One electron on the bare nuclei of C₃H₅NS (SMILES CC(S)C#N)

The 10 nuclei of C₃H₅NS are fixed by this idealized Z-matrix, in bohr and degrees:
C1
C2 C1 2.9
S3 C2 3.45 C1 109
C4 C2 2.8 C1 111 S3 −125
N5 C4 2.2 C2 180
H6 C1 2.05 C2 111 S3 −60
H7 C1 2.05 C2 111 S3 180
H8 C1 2.05 C2 112 S3 65
H9 C2 2.05 C1 109 H6 60
H10 S3 2.55 C2 97 C1 −70
One nonrelativistic electron in ℝ³ has H = −½Δ − Σ Zᵢ/rᵢ in atomic units. We enclose the deepest levels of this ion, C₃H₅NS⁴⁵⁺.

Bounds are rounded outwards (lower ones down, upper ones up). Percentages come from the printed numbers.

Near a nucleus Z, the other 9 attract by Φ + U₁ + U₂ + …, where the multipole Uₗ has the angular mean square (Mₗrˡ)²/(2l+1), so M₁ is the field. Its 1s level should be near e = −Z²/2 − Φ. Distances are shown rounded, but all sums use them unrounded.
S3: Φ = 6/5.18 + 6/3.45 + 6/5.22 + 7/7.10 + 1/5.54 + 1/7.03 + 1/5.65 + 1/4.57 + 1/2.55 ≈ 6.143, so e ≈ −134.143. The fields, 0.50 from C2, 0.22 from C1, 0.22 from C4, 0.15 from H10 and 5 more, combine to M₁ = 1.12; M₂ = 0.194 and M₃ = 0.056.

Cutting space into disjoint balls and their exterior, with Neumann conditions, lowers every level. For a nucleus alone in a ball of radius d, the slopes of hydrogen's regular s and p solutions at Zd give floors, in units of Z²: S (d = 1) has its first two levels above −0.501×256 and −0.126×256; N (d = 0.7) has no level under −0.508×49; C (d = 0.7) has no level under −0.522×36; H (d = 0.6) has no level under −2.557. In S3's ball the others attract by at most Σ Z/(distance − 1) ≈ 6/4.18 + 6/2.45 + 6/4.22 + 7/6.10 + 1/4.54 + 1/6.03 + 1/4.65 + 1/3.57 + 1/1.55, which rounds up to 8.0. The exterior's potential is harmonic, so it is lowest on some ball's surface. For each ball, here are that attraction, the floors under its first two levels, and the floor under the potential on its surface.
ball | others | first | second | surface
C1 | 11.8 | −30.6 | – | −20.4
C2 | 15.0 | −33.8 | – | −23.6
S3 | 8.0 | −136.3 | −40.3 | −24.0
C4 | 13.8 | −32.6 | – | −22.4
N5 | 9.8 | −34.7 | – | −19.8
H10 (the worst H) | 14.1 | −16.7 | – | −15.8
So at most one level lies under ρ = −40.3, set by S3's second level, and the ground energy is at least −136.3, against −1058 for the united atom. The balls tried give no ρ a full hartree above the 1s levels of C and N, so those aren't enclosed.

With that count, Temple's lower bound lies about σ²/(−40.3 − e) under the energy of a trial function with variance σ². A plain 1s has σ² ≈ M₁²/Z² + 9M₂²/2Z⁴ + 45M₃²/Z⁶. The factor 1 + Σ Uₗ(1/(lZ²) + r/((l+1)Z)), over l ≤ L, cancels those multipoles and gains about 9M₁²/4Z⁴ + 15M₂²/2Z⁶ + 525M₃²/8Z⁸.
S3: σ² ≈ 1.12²/256 + 0.194²/14564 + 0.056²/372827 ≈ 0.0049, and with every remainder bounded it is at most 0.0050, costing 0.0050/93.8 = 5.3×10⁻⁵. Polarizing gains 4.3×10⁻⁵ + 1.7×10⁻⁸ + 4.8×10⁻¹¹, and leaves σ² ≤ 2.9×10⁻⁶, 2.3×10⁻⁸, 1.4×10⁻⁸ for L = 1, 2, 3.

Temple's and Ritz's bounds take 0.1 s of interval arithmetic. The table has the level's enclosure without polarization, its widths before rounding as L grows, and the best enclosure.
level | near | L=0 | widths at L=1, 2, 3 | best | width/Φ
1 | S3 | [−134.143455, −134.143401] | 3×10⁻⁸, 2×10⁻¹⁰, 1×10⁻¹⁰ | [−134.143444906, −134.143444905] | 2×10⁻⁸%

To more digits S3's e is in [−134.1434018, −134.1434017], so level 1 lies between 4.31×10⁻⁵ and 4.33×10⁻⁵ below it. The balls' −136.3 was 1.6% too low.